The lowest σ level of NHe⁸⁺ at R = 0.11, by local energies

In atomic units and in the 3D continuum, one electron has h = −∇²/2 − 7/r₁ − 2/r₂, with the two centres fixed 0.11 apart. Bound its lowest energy E.

Final and intermediate bounds are rounded outwards (lower ones down, upper ones up), with their coefficients and those of P rounded in the safe direction. Gaps come from the printed bounds.

1. The united atom. Giving the centres 7/9 and 2/9 of the kinetic energy makes h an average of two atoms of charge 9: E ≥ −9²/2 = −40.5.

2. Separation. Put ξ = (r₁ + r₂)/0.11, η = (r₂ − r₁)/0.11, x = (1 − η)/2 and ψ = (ξ + c)^σ·e^(βη − pξ)P(x), with σ = 0.99/(2p) − 1. Then hψ/ψ + 2p²/0.11² = (GP/P − f)/(2r₁r₂), where y = 1/(ξ + c),
f = σ[2pc + σ + 1 − 2(p(c² − 1) + cσ)y + (σ − 1)(c² − 1)y²] and GP = x(1 − x)(4(p² − β²)P + 4βP′ − P″) + (1 − 2x)((2β − 0.55)P − P′).
By Barta's inequality, P > 0 and GP ≥ P·max f prove that h is at least −2p²/R², with R the distance between the centres. P comes from the power series, and a polynomial is nonnegative on [0, 1] if its coefficients' running sums are.
At p = 0.4728, σ = 0.99/0.9456 − 1 ≈ 0.046954, and c = 0.968 gives f ≤ 0.09214 − 0.00147y + 0.00282y² ≤ 0.09214 for 0 < y ≤ 1/1.968.
With β = 0.225, P = 1 − 0.1922x + 0.0928x² has GP − 0.09214P = 0.00006 + 0.000008668x + 0.015953119008x² + 0.0486429176x³ − 0.064185988608x⁴, with running sums 0.00006, 0.000068668, 0.016021787008, 0.064664704608, 0.000478716.
So E ≥ −2·0.4728²/0.11² ≥ −36.9488.
At p = 0.4721, σ = 0.99/0.9442 − 1 ≈ 0.048507, and c = 0.967 gives f ≤ 0.09515 − 0.00157y + 0.00300y² ≤ 0.09515 for 0 < y ≤ 1/1.967.
With β = 0.25, P = 1 − 0.1452x + 0.0817x² + 0.0042x³ + 0.0033x⁴ has GP − 0.09515P = 0.00005 + 0.00018942x − 0.000040175528x² − 0.000080185084x³ + 0.0168236979x⁴ − 0.013447362276x⁵ − 0.002116995012x⁶, with running sums 0.00005, 0.00023942, 0.000199244472, 0.000119059388, 0.016942757288, 0.003495395012, 0.0013784.
So E ≥ −2·0.4721²/0.11² ≥ −36.8395.

3. A trial state. Take e^(−0.46ξ)Y with Y = 1 + 0.3η + 0.07η². The volume element is (ξ² − η²)dξ dη. So for charges Z₁ and Z₂ and a decay rate w in ξ, ⟨h⟩ = 2⟨w²(ξ² − 1) + (1 − η²)Y′²/Y² − R(Z₁ + Z₂)ξ − R(Z₁ − Z₂)η⟩/(R²⟨ξ² − η²⟩), with separate averages over ξ and η. The weight e^(−0.92ξ) on ξ > 1 gives ⟨ξ⟩ = 48/23 and ⟨ξ²⟩ = 2929/529. Also
Y² = 1 + 0.6η + 0.23η² + 0.042η³ + 0.0049η⁴ and (1 − η²)Y′² = 0.09 + 0.084η − 0.0704η² − 0.084η³ − 0.0196η⁴.
The weight Y² has mean about 1.0776467 on |η| < 1, and gives ⟨η⟩ ≈ 0.1933843, ⟨η²⟩ ≈ 0.3526511 and ⟨(1 − η²)Y′²/Y²⟩ = 9392/161647. So
⟨h⟩ ≈ 2(0.46²·4.536862 + 0.05810191 − 0.99·2.086957 − 0.55·0.1933843)/(0.11²(5.536862 − 0.3526511)), and ⟨h⟩ ≤ −36.8042.

Result: −36.8395 ≤ E ≤ −36.8042. Relative to the trial state's total binding, 36.8042, the gaps are 10.0% (united atom), 0.39% (P of degree 2) and 0.096% (P of degree 4). Numerical separation gives −36.8109 (uncertified), 0.0286 above the lower bound and 0.0067 below the upper. At p = 0.4721, the best functions of ξ and η would have max f ≈ 0.094994 and min GP/P ≈ 0.095891 (uncertified), where the proof has 0.09515 for both.
With the centres' own energy 14/0.11, the total lies between 90.4332 and 90.4686, at least 114.9332 above the separated limit −49/2.

Second case. One electron has h = −∇²/2 − 7/r₁ − 2/r₂, with the two centres fixed 0.18 apart.

1. The united atom. As in the last case.

2. Separation. Put ξ = (r₁ + r₂)/0.18, η = (r₂ − r₁)/0.18, x = (1 − η)/2 and ψ = (ξ + c)^σ·e^(βη − pξ)P(x), with σ = 1.62/(2p) − 1. Then hψ/ψ + 2p²/0.18² = (GP/P − f)/(2r₁r₂), where y = 1/(ξ + c),
f = σ[2pc + σ + 1 − 2(p(c² − 1) + cσ)y + (σ − 1)(c² − 1)y²] and GP = x(1 − x)(4(p² − β²)P + 4βP′ − P″) + (1 − 2x)((2β − 0.9)P − P′).
At p = 0.751, σ = 1.62/1.502 − 1 ≈ 0.078562, and c = 0.96 gives f ≤ 0.1981 − 0.0025y + 0.0057y² ≤ 0.1984 for 0 < y ≤ 1/1.96.
With β = 0.4, P = 1 − 0.3x + 0.2x² has GP − 0.1984P = 0.0016 + 0.025524x + 0.0995148x² + 0.208002x³ − 0.3232008x⁴, with running sums 0.0016, 0.027124, 0.1266388, 0.3346408, 0.01144.
So E ≥ −2·0.751²/0.18² ≥ −34.8149.
At p = 0.745, σ = 1.62/1.49 − 1 ≈ 0.087248, and c = 0.956 gives f ≤ 0.21915 − 0.00336y + 0.00686y² ≤ 0.21923 for 0 < y ≤ 1/1.956.
With β = 0.3, P = 1 − 0.5193x + 0.267x² − 0.0456x³ + 0.0184x⁴ has GP − 0.21923P = 0.00007 − 0.000023861x + 0.00009566x² − 0.000086482x³ + 0.002098908x⁴ + 0.0417664x⁵ − 0.03422584x⁶, with running sums 0.00007, 0.000046139, 0.000141799, 0.000055317, 0.002154225, 0.043920625, 0.009694785.
So E ≥ −2·0.745²/0.18² = −22201/648 ≥ −34.2609.

3. A trial state. Take e^(−0.72ξ)Y with Y = 1 + 0.5η + 0.2η². The weight e^(−1.44ξ) on ξ > 1 gives ⟨ξ⟩ = 61/36 and ⟨ξ²⟩ = 2173/648. Also
Y² = 1 + η + 0.65η² + 0.2η³ + 0.04η⁴ and (1 − η²)Y′² = 0.25 + 0.4η − 0.09η² − 0.4η³ − 0.16η⁴.
The weight Y² has mean 1837/1500 on |η| < 1, and gives ⟨η⟩ = 560/1837, ⟨η²⟩ = 4925/12859 and ⟨(1 − η²)Y′²/Y²⟩ = 282/1837. So
⟨h⟩ ≈ 2(0.72²·2.353395 + 0.1535112 − 1.62·1.694444 − 0.9·0.3048449)/(0.18²(3.353395 − 0.3830002)), and ⟨h⟩ ≤ −34.2027.

Result: −34.2609 ≤ E ≤ −34.2027. Relative to the trial state's total binding, 34.2027, the gaps are 18.4% (united atom), 1.8% (P of degree 2) and 0.17% (P of degree 4). Numerical separation gives −34.2185 (uncertified). At p = 0.745, the best functions of ξ and η would have max f ≈ 0.218928 and min GP/P ≈ 0.220972 (uncertified), where the proof has 0.21923 for both.
With the centres' own energy 14/0.18, the total lies between 43.5168 and 43.5751, at least 68.0168 above the separated limit −49/2.